Stability against breakup of a biexciton with hole mass 1.5 and electron masses 10 and 1

Four point charges move in continuous three-dimensional space, with H = Σ pᵢ²/2mᵢ + Σᵢ<ⱼ qᵢqⱼ/rᵢⱼ and ħ = 1. Particles 1 to 4 have charges −1, +1, +1, −1 and masses 10, 1.5, 1.5, 1. E is the bottom of the spectrum, at zero total momentum, with identical particles symmetric in space. Labels such as 12 name groups of particles. Is there a bound state, and by how much?

All bounds are rounded outwards (lower ones down, upper ones up), with T and the required −V rounded up. Percentages come from the printed numbers and, except the first trial function's, are rounded down.

By the HVZ theorem the continuum starts at the lowest breakup into two fragments. A trial energy proves binding only against lower bounds on those. A fragment with no attraction counts as 0, and a pair with attraction −g/r and ν = 1/mᵢ + 1/mⱼ has −g²/(2ν). Triples are bounded below by a verified local energy (Barta) or by their pairs. Upper bounds come from Gaussians or from their own breakups. Rounded outwards:
12, 13: g = 1, ν = 23/30, energy [−0.65218, −0.65217]
24, 34: g = 1, ν = 5/3, energy −0.3
123: [−0.68747, −0.68401], at least 4.8% below its pair 12
124, 134: [−0.65338, −0.65217], not shown to be below its pair 12
234: [−0.31745, −0.31588], at least 5.2% below its pair 24

The breakups, up to symmetry, are:
fragments | their charges | energy
12 + 34 | 0, 0 | [−0.95218, −0.95217]
123 + 4 | +1, −1 | [−0.68747, −0.68401]
124 + 3 | −1, +1 | [−0.65338, −0.65217]
234 + 1 | +1, −1 | [−0.31745, −0.31588]
14 + 23 | −2, +2 | 0
The lowest is 12 + 34.

A first trial function is exp(−Σ aᵢⱼrᵢⱼ²), with a₁₂ = a₁₃ = 0.21, a₂₄ = a₃₄ = 0.043 and the rest zero. Its kinetic energy is (3/2)Σaν ≈ (3/2)(2 × 0.21 × 23/30 + 2 × 0.043 × 5/3) ≈ 0.698. Each ⟨1/r⟩ is √(8/(πΩ)), where Ω is the pair's resistance in a network of conductances aᵢⱼ: Ω₁₂ = Ω₁₃ = 4.357, Ω₁₄ = 14.01, Ω₂₃ = 7.905, Ω₂₄ = Ω₃₄ = 13.60. The potential energy is −2 × 0.7645 + 0.4263 + 0.5676 − 2 × 0.4327 ≈ −1.401. The total, about −0.703, is 26% short of −0.95218.

Sums of such Gaussians, symmetrized and with every aᵢⱼ locally optimized as a random search adds terms, under a growing cap on their widths, give in ball arithmetic the upper bounds U. Margins are relative, and rounded down.
Gaussians | U | margin below −0.95218 | seconds
1 | −0.822 | −13.7% | 0.03
3 | −0.935 | −1.81% | 0.09
8 | −0.973 | 2.18% | 0.3
20 | −0.98822 | 3.78% | 1.2
60 | −0.99112 | 4.08% | 3.8
200 | −0.99136 | 4.11% | 17

U first passes −0.95218 with eight Gaussians. The system is bound, by at least 0.0391. A separate splitting of H into triples gives E ≥ −1.1241, so the binding energy is at most 0.172.

In the last trial state (⟨1/r⟩ is rounded so as to raise the energy, and ⟨r⟩ is uncertified):
pairs | qᵢqⱼ | ⟨1/r⟩ | ⟨r⟩ | ⟨r⟩ of the pair alone
12, 13 | −1 | 0.92373 | 1.91 | 1.15
14 | +1 | 0.40473 | 3.23 | –
23 | +1 | 0.45511 | 2.94 | –
24, 34 | −1 | 0.49754 | 2.96 | 2.50
Its potential energy is thus V ≤ −1.9827, and its kinetic energy is found to be T ≤ 0.94595/m₁ + 0.53185/m₂ + 0.53185/m₃ + 0.18765/m₄. For other masses the same state, best dilated, gives E ≤ −V²/(4T). That proves binding if it's below each breakup whose fragments don't have opposite charges, since a 1/r tail binds any that do. For example:
change | T | E ≤ | those breakups ≥ | verdict
m₁ × 0.8 | 1.0151 | −0.9681 | −0.9316 (12 + 34) | bound
m₁ × 1.25 | 0.97246 | −1.0106 | −0.9697 (12 + 34) | bound
m₂ × 0.8 | 1.0801 | −0.9098 | −0.9250 (13 + 24) | undecided
m₂ × 1.25 | 0.92047 | −1.0676 | −1.0895 (12 + 34) | undecided
m₄ × 0.8 | 1.0383 | −0.9465 | −0.9131 (12 + 34) | bound
m₄ × 1.25 | 0.95385 | −1.0303 | −0.9931 (12 + 34) | bound
m₂ and m₃ × 0.8 | 1.1687 | −0.8409 | −0.8085 (12 + 34) | bound
m₂ and m₃ × 1.25 | 0.84956 | −1.1568 | −1.1156 (12 + 34) | bound
At the original masses it's enough that −V ≥ 1.9432 > √(4 × 0.99138 × 0.95218). The repulsions add up to at most 0.8599 and can only raise thresholds, so they could all be 4.5% stronger.

Suppose that only one level of the trial state's symmetry lay below ρ = −0.95218, which isn't proved. With the state's variance of 0.0192 and ρ − U ≥ 0.0391, Temple's inequality would give E ≥ −0.9913635 − 0.0192/0.0391 ≥ −1.483, no better than −1.1241. A further calculation, which weights the residual by the inverse kinetic energy (Lehmann and Goerisch), would give −0.991879. Without the hypothesis, this shows only that some level lies between that value and ρ.